Temple's bound by hand for the lowest Pᵉ level of charges −2, −1, +4 with masses 4, 1, 16

Particles 1, 2 and 3 have charges −2, −1, +4 and masses 4, 1, 16, and move in continuous space. With ħ = 1,
H = p₁²/8 + p₂²/2 + p₃²/32 − 8/r₁ − 4/r₂ + 2/r₁₂,
where r₁ and r₂ are measured from particle 3 and p₃ = −p₁ − p₂.
The Pᵉ sector has L = 1 and even parity. It has no s orbitals, so its continuum starts at E∞ = −25.6, the 2p energy of the pair (1, 3), whose reduced mass is 3.2. Enclose its lowest level E₁ with a single exponential, relative to the binding energy B = E∞ − E₁.

Bounds are rounded outwards (lower ones down, upper ones up). Gaps and the final percentages come from the printed numbers.

Removing the recoil. Particle 3's kinetic energy and a share of particle 1's attraction form a hydrogenic problem, with no s wave in this sector, so p₃²/32 − 1.6/r₁ ≥ −16 × 1.6²/8. That leaves an atom with a fixed centre:
H ≥ H′ = p₁²/8 + p₂²/2 − 6.4/r₁ − 4/r₂ + 2/r₁₂ − 5.12

The next level. Removing the positive term 2/r₁₂ lowers the first levels to −27.6 (2p2p), −26.48888… (2p3p), −26.1 (2p4p) and −25.92 (2p5p). On 2p2p, 2p3p and 2p4p, r₁₂ has the matrix D ≈ [1.26804, −0.438007, −0.182628; −0.438007, 3.13306, −0.937877; −0.182628, −0.937877, 5.75454], and by Cauchy–Schwarz 1/r₁₂ is at least the operator that is D⁻¹ on them and 0 elsewhere (Bazley's projection). Adding 2D⁻¹ to their energies gives [−25.91766, 0.26406, 0.09643; 0.26406, −25.77634, 0.12451; 0.09643, 0.12451, −25.72910], with eigenvalues −26.1204, −25.8270 and −25.4758. 2p5p and the higher states stay put, so, rounding down, E₂ ≥ −25.92. With no level in between, (H − E₁)(H + 25.92) ≥ 0, which is Temple's E₁ ≥ ⟨H⟩ − σ²/(−25.92 − ⟨H⟩) for a state with ⟨H⟩ < −25.92 and variance σ².

An uncorrelated function. Take φ = A exp(−12.8r₁ − 0.7r₂), with wⱼ = xⱼ + iyⱼ, A = w₁z₂ − z₁w₂ and θᵢ the angle at particle i:
Hφ/φ ≈ −25.86031 − 2.5125/r₂ + 2/r₁₂ − 0.56 cos θ₃.
Here ⟨1/r₂⟩ = 0.35, ⟨1/r₁₂⟩ ≈ 0.34897 and ⟨cos θ₃⟩ = 0, so ⟨H⟩ ≈ −25.86031 − 0.87938 + 0.69794 = −26.04175, which rounds up to −26.0417. Also ⟨1/r₁₂²⟩ ≈ 0.16193, ⟨1/r₂²⟩ = 49/300, ⟨1/(r₂r₁₂)⟩ ≈ 0.16208, ⟨cos² θ₃⟩ = 0.2 and ⟨cos θ₃/r₁₂⟩ ≈ 0.0062404. The covariances of 1/r₂, 1/r₁₂ and cos θ₃ are
[0.0408, 0.0399, 0; 0.0399, 0.0401, 0.00624; 0, 0.00624, 0.200].
Weighted by the coefficients in Hφ/φ, the diagonal gives 0.2576 + 0.1604 + 0.0627 and the cross terms −0.4150, so σ² ≈ 0.0657. Subtracting 0.0657/0.1217 gives −26.582 ≤ E₁ ≤ −26.0417.

A correlated function. Take φ = A exp(−12.8r₁ − 0.7r₂ − 0.15r₁₂):
Hφ/φ ≈ −25.87438 − 2.5125/r₂ + 2.375/r₁₂ − 0.48 cos θ₁ − 0.105 cos θ₂ − 0.56 cos θ₃.
Here ⟨1/r₂⟩ ≈ 0.42468, ⟨1/r₁₂⟩ ≈ 0.42349, ⟨cos θ₁⟩ ≈ 0.054452, ⟨cos θ₂⟩ ≈ 0.99569 and ⟨cos θ₃⟩ ≈ 0.011668, so ⟨H⟩ ≈ −25.87438 − 1.06701 + 1.00579 − 0.02614 − 0.10455 − 0.00653 = −26.07282, which rounds up to −26.0728. The covariances of 1/r₂, 1/r₁₂, cos θ₁, cos θ₂ and cos θ₃ are
[0.059952, 0.058346, 0.0091166, −0.0016484, −1.9318e-5; 0.058346, 0.059022, −8.8928e-5, −0.0016261, 0.0091166; 0.0091166, −8.8928e-5, 0.19967, −2.5408e-4, −0.19836; −0.0016484, −0.0016261, −2.5408e-4, 1.2640e-4, −2.5757e-4; −1.9318e-5, 0.0091166, −0.19836, −2.5757e-4, 0.20009].
Weighted by the coefficients in Hφ/φ, the diagonal gives 0.37846 + 0.33292 + 0.04600 + 0.000001 + 0.06275 and the cross terms −0.80519, so σ² ≈ 0.01494. Subtracting 0.01494/0.1528 gives −26.1706 ≤ E₁ ≤ −26.0728.

For scale, a separate calculation with 111 Hylleraas terms gives −26.0799008 ≤ E₁ ≤ −26.0798977, whose upper end gives B ≈ 0.480. These are several choices of exp(−αr₁ − βr₂ + γr₁₂), some tuned on a coarse grid:
choice | α, β, γ | E₁ ≤ | σ² | E₁ ≥ | gap/B
hydrogenic | 12.8, 32/17, 0 | −25.6374 | 1.28 | none, as ⟨H⟩ > −25.92 | –
tuned for ⟨H⟩ at γ = 0 | 12.8, 1, 0 | −26.0746 | 0.1043 | −26.750 | 1.4
tuned for Temple at γ = 0 | 12.8, 0.7, 0 | −26.0417 | 0.0657 | −26.582 | 1.1
tuned for ⟨H⟩ | 12.8, 0.8, −0.15 | −26.0792 | 0.01602 | −26.1799 | 0.21
tuned for Temple | 12.8, 0.7, −0.15 | −26.0728 | 0.01494 | −26.1706 | 0.20
exact cusps | 12.8, 32/17, 0.8 | −25.9196 | 3.23 | none, as ⟨H⟩ > −25.92 | –

One more term, ψ = (1 + t f) A exp(−12.8r₁ − 0.7r₂ − 0.15r₁₂), with t chosen for the lower bound:
f | t | E₁ ≤ | σ² | E₁ ≥ | gap/B
(r₁₂ − r₂) | 0.01 | −26.0728 | 0.0146 | −26.1684 | 0.20
The table leaves out f = r₁₂, r₁₂², r₁r₂ cos θ₃, (r₁ − r₂)², r₁r₂, r₁, r₂ and r₂², each of which removes under 3% of the lower bound's error. For f = (r₁₂ − r₂), in Lehmann's form, E₁ ≥ −25.92 + ‖(H + 25.92)ψ‖²/⟨ψ|H + 25.92|ψ⟩ ≈ −25.92 − (0.03829 − 0.06619t + 3.322t²)/(0.1528 + 0.005859t − 0.1591t²), which at t = 0.01 is at least −26.1684.

Measured from −26.0798977, that function's upper bound is 1.5% of B higher and its lower bound 18% lower, against 320% without repulsion. Bazley's small matrix itself gives E₁ ≥ −26.121, which is 8.6% lower, and so beats every Temple bound from these one- and two-term functions.